Bounds on the spin states of a linear bridge between formally t₂g⁴ and t₂g⁵ ions

The cluster has eight orbitals and 13 electrons, with model parameters in eV:
- ions A and B: orbitals xz, yz and xy at ε = −16, with xz raised by 0.5; U = 6, J = 1
- ligand L: orbitals x and y at ε = −6; U = 3, J = 0.6
Each atom has Σ εᵢnᵢ + U Σ nᵢ↑nᵢ↓, plus Kanamori's (U − 5J/2)nᵢnⱼ − 2J Sᵢ·Sⱼ + J(c†ᵢ↑c†ᵢ↓cⱼ↓cⱼ↑ + h.c.) for each pair of its orbitals. The hopping −t Σσ (c†ᵢσ cⱼσ + h.c.) has t = 0.5 for A(xz)–L(x), A(yz)–L(y), B(xz)–L(x) and B(yz)–L(y).

E(S) is this finite model's lowest energy with total spin S, measured from −92 eV, the rounded minimum without hopping. Which spin is lowest, and how much of the Hilbert space does a proof need?

Bounds are rounded outwards (lower ones down, upper ones up, after a tiny safety margin that can shift even round values). Unless stated otherwise, differences and percentages come from the printed numbers, and those marked ≤ are rounded up.

Write n(s) for an atom with n electrons and spin s. The atomic multiplets used below are
- A and B: 4(1) at −40.5; 4(0) at −38.732, −38.5 and −35.268; 5(1/2) at −39.5 and −39; 6(0) at −35
- L: 2(1) at −10.8; 2(0) at −9.6 and −8.4; 3(1/2) at −12; 4(0) at −12

Sort the states of spin S into classes by the multiplet on each atom, merging classes that differ by a symmetry of the bond pattern. If a state's parts have lengths xₖ, then ⟨H⟩ ≥ Σ fₖxₖ² − 2Σ τₖₗxₖxₗ, where fₖ is class k's atomic energy and τₖₗ, for l < k, is the norm of the hopping between two classes. So this comparison matrix's lowest eigenvalue bounds E(S) from below. H also conserves the parity of the electron count in each of {A(xz), L(x), B(xz)}, {A(yz), L(y), B(yz)}, A(xy) and B(xy), so each parity sector can have its own matrix, and E(S) is at least the least of their bounds. Numerically a lowest state lies in (even, odd, even, even) for S = 1/2 and 3/2. There the matrix has 20 classes for S = 1/2 and six classes for S = 3/2, of which the table lists the main ones.

class | A L B | f | τ to earlier rows, S = 1/2 | τ to earlier rows, S = 3/2 | x² at the bound, S = 3/2 | true weight
1 | 5(1/2) 4(0) 4(1) | 0 | – | – | 0.751 | 0.751
2 | 5(1/2) 3(1/2) 5(1/2) | 1 | 0.612 to 1 | 0.707 to 1 | 0.184 | 0.184
3 | 5(1/2) 3(1/2) 5(1/2) | 1.5 | 0.500 to 1 | 0.500 to 1 | 0.052 | 0.052
4 | 5(1/2) 4(0) 4(0) | 2 | 0.612 to 2, 0.500 to 3 | no such state | – | –
5 | 5(1/2) 3(1/2) 5(1/2) | 2 | – | – | <10⁻⁵ | <10⁻⁵
6 | 5(1/2) 4(0) 4(0) | 2.268 | 0.628 to 3, 0.282 to 5 | no such state | – | –
7 | 6(0) 3(1/2) 4(1) | 4.5 | 0.500 to 1 | 0.500 to 1 | 0.009 | 0.009
8 | 5(1/2) 4(0) 4(0) | 5.732 | 0.325 to 3, 0.544 to 5 | no such state | – | –
9 | 6(0) 3(1/2) 4(0) | 6.268 | 0.500 to 6 | no such state | – | –
10 | 6(0) 3(1/2) 4(0) | 6.5 | 0.500 to 4 | no such state | – | –
11 | 6(0) 2(1) 5(1/2) | 6.7 | 0.612 to 2, 0.500 to 3, 0.250 to 7, 0.544 to 9, 0.433 to 10 | 0.707 to 2, 0.500 to 3, 0.500 to 7 | 0.004 | 0.004
12 | 6(0) 2(0) 5(1/2) | 7.9 | 0.612 to 2, 0.500 to 3, 0.433 to 7, 0.314 to 9, 0.250 to 10 | no such state | – | –
13 | 6(0) 2(0) 5(1/2) | 8.4 | 0.500 to 3, 0.612 to 5, 0.433 to 7, 0.115 to 9, 0.250 to 10 | no such state | – | –
14 | 6(0) 2(0) 5(1/2) | 9.6 | 0.500 to 3, 0.612 to 5, 0.433 to 7, 0.115 to 9, 0.250 to 10 | no such state | – | –

With their entries unrounded, the whole matrices' lowest eigenvalues are at least −0.5652 and −0.5351. Next, keep all states below a cut in f. Alone they give an upper bound. Keeping their coupling to the rest, whose own block is replaced by floors from its comparison matrix, gives a lower bound. For S = 3/2 the cuts keep 14, 36, 48 and 56 of 56 states. The last row is a verified diagonalization, and the others took 0.3 s in all.

method | E(1/2) | E(3/2)
classes by charge alone | ≥ −0.707 | ≥ −0.572
classes by multiplet | ≥ −0.830 | ≥ −0.603
classes by multiplet and parity | ≥ −0.566 | ≥ −0.536
cut at 1 eV | [−0.566, 0.001] | [−0.536, 0.001]
cut at 3 eV | [−0.530, −0.415] | [−0.536, −0.467]
cut at 6 eV | [−0.496, −0.455] | [−0.536, −0.506]
cut at 10 eV | [−0.488, −0.487] | [−0.536, −0.535]
all states | [−0.4879, −0.4878] | [−0.5351, −0.5350]

For S = 3/2 the multiplet bound in the sector shown is tight to 10⁻⁶ eV before rounding. Finer classes needn't help: for S = 1/2 and 3/2, splitting the charge classes by multiplet lowers the bound. The ground state is a quartet, and the doublet is 47.1 to 47.3 meV higher. Given its upper bound, the rows down to the cut at 3 eV already exclude the other spin shown. Comparing the bounds by multiplet and parity with each other would wrongly favour S = 1/2.

With every hopping scaled, the bound by multiplet and parity and a numerical eigenvector give these brackets.

factor | E(1/2) | E(3/2) | width/|E(3/2)|
0.25 | [−0.03722, −0.03661] | [−0.04379, −0.04378] | ≤0.03%
0.5 | [−0.1475, −0.1393] | [−0.16230, −0.16229] | ≤0.01%
1.5 | [−1.188, −0.965] | [−1.00398, −1.00397] | ≤0.01%
2 | [−1.952, −1.538] | [−1.52682, −1.52681] | ≤0.01%